Uncertainty principles compared for a Coulomb-plus-quadratic potential in three dimensions

(a) A particle in three dimensions has H = −∇² + V with V = 4r² − 16/r (ħ²/2m = 1). E₀ is its lowest energy with angular momentum ℓ = 1. Find which inequalities for the kinetic energy T bound E₀, and how well.
(b) As in (a), with ℓ = 3.

Bounds are rounded outwards (lower ones down, upper ones up). Gaps and percentages come from the rounded numbers as printed.

(a) Writing ψ = rYf(r), with Y a spherical harmonic, makes f a radial function in 5 dimensions, with ∇²f = f″ + 4f′/r and weight r⁴.

The radial field r^q has divergence (q + 4)r^(q − 1), so Cauchy–Schwarz gives 4T⟨r^(2q)⟩ ≥ (q + 4)²⟨r^(q − 1)⟩². The power means ⟨r^k⟩^(1/k) grow with k.

Hardy, q = −1. T ≥ (9/4)⟨1/r²⟩, so H ≥ U = 4r² − 16/r + 9/(4r²), and
  r²(U + 169/6) = 4r⁴ + 169r²/6 − 16r + 9/4 = 4(r² − 1/12)² + (144/5)(r − 5/18)² + r²/30 ≥ 0
gives E₀ ≥ −169/6 > −28.167.

Coulomb, q = 0. With s = 1/⟨1/r⟩, T ≥ 4/s², while ⟨r²⟩ ≥ s² and ⟨1/r⟩ = 1/s. So ⟨H⟩ ≥ F = 4s² − 16/s + 4/s², and
  s²(F + 226/15) = 4s⁴ + 226s²/15 − 16s + 4 = 4(s² − 1/5)² + (50/3)(s − 12/25)² ≥ 0
gives E₀ ≥ −226/15 > −15.067.

Heisenberg, q = 1. With s = √⟨r²⟩, T ≥ 25/(4s²). But ⟨1/r⟩ ≥ 1/s points the wrong way for −16/r, so the minimum of 4s² − 16/s + 25/(4s²), about −8.164, is not shown to be a bound. Numerically it lies above E₀.

Sharing T. A share α holds off the attraction, as αT − 16⟨1/r⟩ ≥ −16/α by q = 0, and the rest uses q = 1, with s = √⟨r²⟩ and T ≥ 25/(4s²). The best share is near 0.93. For α = 11/12 the rest is at least F = 4s² + 25/(48s²), and
  s²(F − 23/8) = 4s⁴ − 23s²/8 + 25/48 = 4(s² − 23/64)² + 13/3072 ≥ 0
gives E₀ ≥ −192/11 + 23/8 = −1283/88 > −14.580.

Upper bound. The mean energy of any trial state is at least E₀. The state f = e^(−ar) has ⟨rⁿ⁺¹⟩/⟨rⁿ⟩ = (n + 5)/(2a), and kinetic energy a². So ⟨H⟩ = a² + 30/a² − 8a, which has a minimum near a = 4.36, and a = 9/2 gives E₀ ≤ 81/4 + 40/27 − 36 = −1541/108 < −14.268.

A more flexible state does better. Take f = (1 − r/2)φ with φ = e^(−11r/3), so that f′/φ = 11r/6 − 25/6. Averaging over the normalized φ², ⟨rⁿ⁺¹⟩/⟨rⁿ⟩ = 3(n + 5)/22, so ⟨1/r⟩ = 11/6, ⟨r⟩ = 15/22, ⟨r²⟩ = 135/242, ⟨r³⟩ = 2835/5324 and ⟨r⁴⟩ = 8505/14641. Then
  norm = ⟨r²/4 − r + 1⟩ = 135/968 − 15/22 + 1 = 443/968
  kinetic = ⟨121r²/36 − 275r/18 + 625/36⟩ = 15/8 − 125/12 + 625/36 = 635/72
  potential = ⟨r⁴ − 4r³ + 4r² − 4r + 16 − 16/r⟩ = 8505/14641 − 2835/1331 + 270/121 − 30/11 + 16 − 88/3 = −675460/43923
and E₀ ≤ (635/72 − 675460/43923)/(443/968) < −14.331.

So −14.580 ≤ E₀ ≤ −14.331, a gap of 1.3% of the kinetic energy (18.9). Numerically (uncertified) E₀ ≈ −14.3404. On the same scale the lower bounds −28.167, −15.067 and −14.580 miss it by 73%, 3.8% and 1.3%, and the upper bounds −14.268 and −14.331 by 0.38% and 0.050%.

(b) Writing ψ = r³Yf(r), with Y a spherical harmonic, makes f a radial function in 9 dimensions, with ∇²f = f″ + 8f′/r and weight r⁸.

The radial field r^q has divergence (q + 8)r^(q − 1), so Cauchy–Schwarz gives 4T⟨r^(2q)⟩ ≥ (q + 8)²⟨r^(q − 1)⟩².

Hardy, q = −1. T ≥ (49/4)⟨1/r²⟩, so H ≥ U = 4r² − 16/r + 49/(4r²), and
  r²(U − 1/5) = 4r⁴ − r²/5 − 16r + 49/4 = 4(r² − 1)² + (39/5)(r − 40/39)² + 7/156 ≥ 0
gives E₀ ≥ 1/5 = 0.2.

Coulomb, q = 0. With s = 1/⟨1/r⟩, T ≥ 16/s², while ⟨r²⟩ ≥ s² and ⟨1/r⟩ = 1/s. So ⟨H⟩ ≥ F = 4s² − 16/s + 16/s², and
  s²(F − 52/15) = 4s⁴ − 52s²/15 − 16s + 16 = 4(s² − 4/3)² + (36/5)(s − 10/9)² ≥ 0
gives E₀ ≥ 52/15 > 3.46.

Heisenberg, q = 1. With s = √⟨r²⟩, T ≥ 81/(4s²). But ⟨1/r⟩ ≥ 1/s points the wrong way for −16/r, so the minimum of 4s² − 16/s + 81/(4s²), about 6.407, is not shown to be a bound. Numerically it lies above E₀.

Sharing T. A share α holds off the attraction, as αT − 16⟨1/r⟩ ≥ −4/α by q = 0, and the rest uses q = 1, with s = √⟨r²⟩ and T ≥ 81/(4s²). The best share is near 0.55. For α = 9/16 the rest is at least F = 4s² + 567/(64s²), and
  s²(F − 95/8) = 4s⁴ − 95s²/8 + 567/64 = 4(s² − 95/64)² + 47/1024 ≥ 0
gives E₀ ≥ −64/9 + 95/8 = 343/72 > 4.76.

Upper bound. The state f = e^(−a²r²/2) has ⟨rⁿ⁺²⟩/⟨rⁿ⟩ = (n + 9)/(2a²) and ⟨r⟩ = 128/(35√π·a), and kinetic energy 9a²/2. So ⟨H⟩ = 9a²/2 + 18/a² − 512a/(35√π), which has a minimum near a = 1.71, and a = 5/3 gives E₀ ≤ 25/2 + 162/25 − 512/(21√π) < 5.23.

So 4.76 ≤ E₀ ≤ 5.23, a gap of 3.5% of the kinetic energy (13.4). Numerically (uncertified) E₀ ≈ 5.040. On the same scale the lower bounds 0.20, 3.46 and 4.76 miss it by 36%, 12% and 2.1%, and the upper by 1.4%.